Certified bond orders and spin correlations of an acyclic C₁₂H₁₄ non-Kekulé diradical in the Hubbard model

The molecule is C₁₂H₁₄, with the SMILES [CH2]C=C(C=C)C(=C)C=CC([CH2])=C. Its 12 carbons, numbered in that order, have one π orbital each, and the 11 bonds are 1–2–3–4–5, 6–7, 8–9–10–11, 3–6, 6–8 and 10–12. The Hamiltonian is H = −t Σ hᵢⱼ + U Σ nᵢ↑nᵢ↓, where hᵢⱼ = Σσ (c†ᵢσ cⱼσ + h.c.) hops along a bond. Here t = 1 and U = 2, so energies are in units of t.

Consider the lowest state of this finite lattice model with 12 π electrons and total spin S = Sᶻ = 0, or the equal mixture if there are several. We bound its expectation values of 12 local operators X, such as h₁₂, n₁₁↑n₁₁↓ and S₁·S₂. A bond's order is ⟨hᵢⱼ⟩/2.

Bounds are rounded outwards (lower ones down, upper ones up). Ratios and percentages come from the printed numbers.

The Hückel levels are ±2.166, ±1.825, ±1.292, ±1, ±0.554 and 0 (twice), so 12 free electrons leave an open shell, with two in the two orbitals at 0. A Lanczos vector of spin 0 over 853,776 determinants shows that the lowest singlet has ⟨H⟩ ≤ −9.0650, against −8.3595 for the best determinant found, a correlation energy of 0.7055. So that singlet's ⟨X⟩ lies between the least and greatest values over all moments that obey its ceiling on ⟨H⟩, make ⟨A†B⟩ a positive semidefinite matrix, and have ⟨A†Z⟩ = 0 for Z = Σnᵢ − 12 and the total Sᶻ and S⁺. They are also invariant under spin rotations, particle–hole conjugation and the four permutations of the atoms that preserve H. A and B run over 1, cᵢσ, nᵢ, nᵢ↑nᵢ↓, cᵢ↑cᵢ↓ and the spins Sᵢ and the families below, together with adjoints, spin-rotated images and i ↔ j.

level | added | moments | ⟨H⟩ ≥ | room under the ceiling | room/correlation energy | seconds for all X
1 | nᵢ↓cᵢ↑ on the 12 atoms | 246 | −9.7304 | 0.6654 | 94% | 1.8
2 | Sᶻᵢcⱼ↑ + S⁻ᵢcⱼ↓ on the 11 bonds | 421 | −9.3399 | 0.2749 | 39% | 3.0
3 | Sᶻᵢcₖ↑ + S⁻ᵢcₖ↓ on the 13 pairs i, k two bonds apart; c†c and cc on all 66 pairs (the D, Q and G conditions) | 1870 | −9.1461 | 0.0811 | 11% | 130
4 | stationarity conditions, ⟨[H, A†B]⟩ = 0, true of any eigenstate, for A and B of the form cᵢ↑ or nᵢ↓cᵢ↑ | 1886 | −9.1394 | 0.0744 | 11% | 110

Each end of each interval on ⟨X⟩ has its own verified certificate.

X | level 1 | level 2 | level 3 | level 4 | symmetry-averaged trial state
h₁₂ | [0.72, 1.94] | [1.02, 1.84] | [1.238, 1.706] | [1.374, 1.621] | 1.522
h₂₃ | [0.27, 1.39] | [0.51, 1.30] | [0.720, 1.169] | [0.830, 1.069] | 0.951
h₃₆ | [−0.19, 1.68] | [0.21, 1.49] | [0.521, 1.247] | [0.675, 1.089] | 0.889
h₆₇ | [0.11, 1.96] | [0.54, 1.83] | [0.907, 1.651] | [1.067, 1.533] | 1.356
h₆₈ | [−0.18, 1.72] | [0.20, 1.47] | [0.484, 1.191] | [0.673, 1.001] | 0.830
h₉,₁₀ | [−0.20, 1.68] | [0.19, 1.44] | [0.458, 1.161] | [0.647, 0.954] | 0.796
h₁₂ − h₉,₁₀ | [−0.49, 1.83] | [−0.11, 1.40] | [0.247, 1.100] | [0.505, 0.896] | 0.726
n₆↑n₆↓ | [0.03, 0.40] | [0.08, 0.30] | [0.126, 0.238] | [0.169, 0.211] | 0.186
n₁₁↑n₁₁↓ | [0.00, 0.26] | [0.034, 0.185] | [0.062, 0.150] | [0.090, 0.126] | 0.104
S₁·S₂ | [−0.69, 0.69] | [−0.56, −0.19] | [−0.484, −0.288] | [−0.438, −0.339] | −0.394
S₉·S₁₀ | [−0.67, 0.67] | [−0.40, 0.10] | [−0.245, 0.015] | [−0.193, −0.010] | −0.100
S₁₁·S₁₂ | [−0.74, 0.74] | [−0.51, 0.70] | [−0.034, 0.191] | [−0.013, 0.168] | 0.155

Level 3 proves that bond 1–2 has a higher order than 9–10. No level proves that the spins on atoms 11 and 12 are ferromagnetically correlated, as in the trial state. Subtracting level 4's intervals of h₁₂ and h₉,₁₀ would give [0.420, 0.974], 1.42 times as wide as bounding the difference itself. Stationarity narrows the intervals by 20% for S₁₁·S₁₂ up to 63% for n₆↑n₆↓.

A worse trial state raises the ceiling. At level 3 the interval for h₉,₁₀ then grows like this:

ceiling raised by | room | interval | width/√room
0 | 0.0811 | [0.458, 1.161] | 2.5
0.08 | 0.1611 | [0.308, 1.292] | 2.5
0.2 | 0.2811 | [0.143, 1.429] | 2.4
1 | 1.0811 | [−0.511, 1.851] | 2.3

From the first row to the third, the width goes as the room to the power 0.49, near the ½ expected if the least energy at fixed ⟨X⟩ is quadratic in ⟨X⟩.